Proving the ground-state spin of a dimer of σ-, π- and δ-bonded ions with five electrons as the crystal field varies

The cluster has eight orbitals and five electrons, with model parameters in eV:
- ion A: orbitals σ, π, π′ and δ at ε = 0; U = 2.5, J = 0.5
- ion B: orbitals σ, π, π′ and δ at ε = −2; U = 2.5, J = 0.5
Each atom has Σ εᵢnᵢ + U Σ nᵢ↑nᵢ↓, plus Kanamori's (U − 5J/2)nᵢnⱼ − 2J Sᵢ·Sⱼ + J(c†ᵢ↑c†ᵢ↓cⱼ↓cⱼ↑ + h.c.) for each pair of its orbitals. The hopping −t Σσ (c†ᵢσ cⱼσ + h.c.) has t = 2.8 for A(σ)–B(σ); t = 1.4 for A(π)–B(π) and A(π′)–B(π′); t = 0.35 for A(δ)–B(δ).

Let H(λ) be this Hamiltonian with λ eV added to the levels of A(σ) and B(σ). E(S) is the finite model's lowest energy with five electrons and total spin S. Which spin is lowest at each point of 0.5 ≤ λ ≤ 4?

Lower bounds are rounded down, intervals where the spin is proved are rounded inwards, and those that contain a crossing outwards. Percentages come from the printed intervals.

Values on a grid prove nothing in between, but each E is a minimum of functions linear in λ, and so is concave. It therefore lies above the chord through any two lower bounds, between their points, and below the straight line ⟨H(λ)⟩ of any one trial state, whose slope is that state's occupation of the raised orbitals. The lower bounds below come from verified Cholesky factorizations (the numbers of multiplets are 1008 for S = 1/2 and 504 for S = 3/2; 3.7 s in all), and the lines from the lowest state at each point, rounded upwards.

λ | E(1/2) ≥ | line above E(1/2) | E(3/2) ≥ | line above E(3/2) | other spins ≥
0.5 | −7.5063 | −8.5021 + 1.9917λ | −7.4888 | −8.4858 + 1.9943λ | −6.2155
1 | −6.5116 | −8.4983 + 1.9869λ | −6.4921 | −8.4844 + 1.9924λ | −5.7155
1.2 | −6.1145 | −8.4946 + 1.9836λ | −6.0937 | −8.4832 + 1.9913λ | −5.5155
1.28 | −5.9559 | −8.4924 + 1.9818λ | −5.9451 | −7.2258 + 1.0007λ | −5.4355
1.3 | −5.9162 | −8.4918 + 1.9813λ | −5.9251 | −7.2258 + 1.0007λ | −5.4155
1.5 | −5.7091 | −7.2107 + 1.0012λ | −5.7250 | −7.2258 + 1.0006λ | −5.2155
2 | −5.2086 | −7.2104 + 1.001λ | −5.2247 | −7.2256 + 1.0005λ | −4.7155
2.1 | −5.1106 | −5.1823 + 0.0342λ | −5.1247 | −7.2256 + 1.0005λ | −4.6155
2.12 | −5.1099 | −5.1793 + 0.0328λ | −5.1047 | −7.2256 + 1.0005λ | −4.5955
4 | −5.0887 | −5.1048 + 0.0041λ | −4.1020 | −4.1119 + 0.0025λ | −2.7205

The lines above E(1/2) from λ = 2.12 and 4 meet at λ ≈ 2.5958, at a height of −5.0942. The nearest rival chord, under E(3/2), is at −4.8509 there and clears both ends too, so S = 1/2 on that whole interval. Between λ = 4 and 2.12, the chord under E(3/2) minus the line −5.1048 + 0.0041λ above E(1/2) goes from 0.9864 to −0.008592, which gives S = 1/2 from 4 down to 2.137. Between λ = 2.1 and 2.12, the chord under E(1/2) minus the line −7.2256 + 1.0005λ above E(3/2) goes from 0.01395 to −0.00536, which gives S = 3/2 from 2.1 up to 2.11444. The points were chosen one at a time, each near the middle of a long stretch that was still open. Using every interval's chords and the lines from its two ends, they decide this much:

point added | proved | share of the range left open
0.5 and 4 | S = 1/2 on (0.5, 0.51) and (2.98, 4) | 71%
2 | S = 1/2 on (0.5, 0.53) and (2.23, 4); S = 3/2 on (1.97, 2.01) | 47%
1 | S = 1/2 on (0.5, 1.02) and (2.23, 4); S = 3/2 on (1.95, 2.01) | 33%
1.5 | S = 1/2 on (0.5, 1.04) and (2.23, 4); S = 3/2 on (1.48, 2.01) | 19%
1.2 | S = 1/2 on (0.5, 1.22) and (2.23, 4); S = 3/2 on (1.46, 2.01) | 13%
1.3 | S = 1/2 on (0.5, 1.26) and (2.23, 4); S = 3/2 on (1.3, 2.01) | 7.4%
2.1 | S = 1/2 on (0.5, 1.269) and (2.129, 4); S = 3/2 on (1.292, 2.114) | 1.1%
1.28 | S = 1/2 on (0.5, 1.29) and (2.129, 4); S = 3/2 on (1.292, 2.114) | 0.49%
2.12 | S = 1/2 on (0.5, 1.29083) and (2.11473, 4); S = 3/2 on (1.29118, 2.11444) | 0.018%

The doublet and the quartet cross somewhere in 1.29083 ≤ λ ≤ 1.29118. At λ = 1.3 their lines' slopes are 1.9813 and 1.0007, so raising λ favours the quartet. The quartet and the doublet cross somewhere in 2.11444 ≤ λ ≤ 2.11473. At λ = 2.12 their lines' slopes are 1.0005 and 0.0328, so raising λ favours the doublet.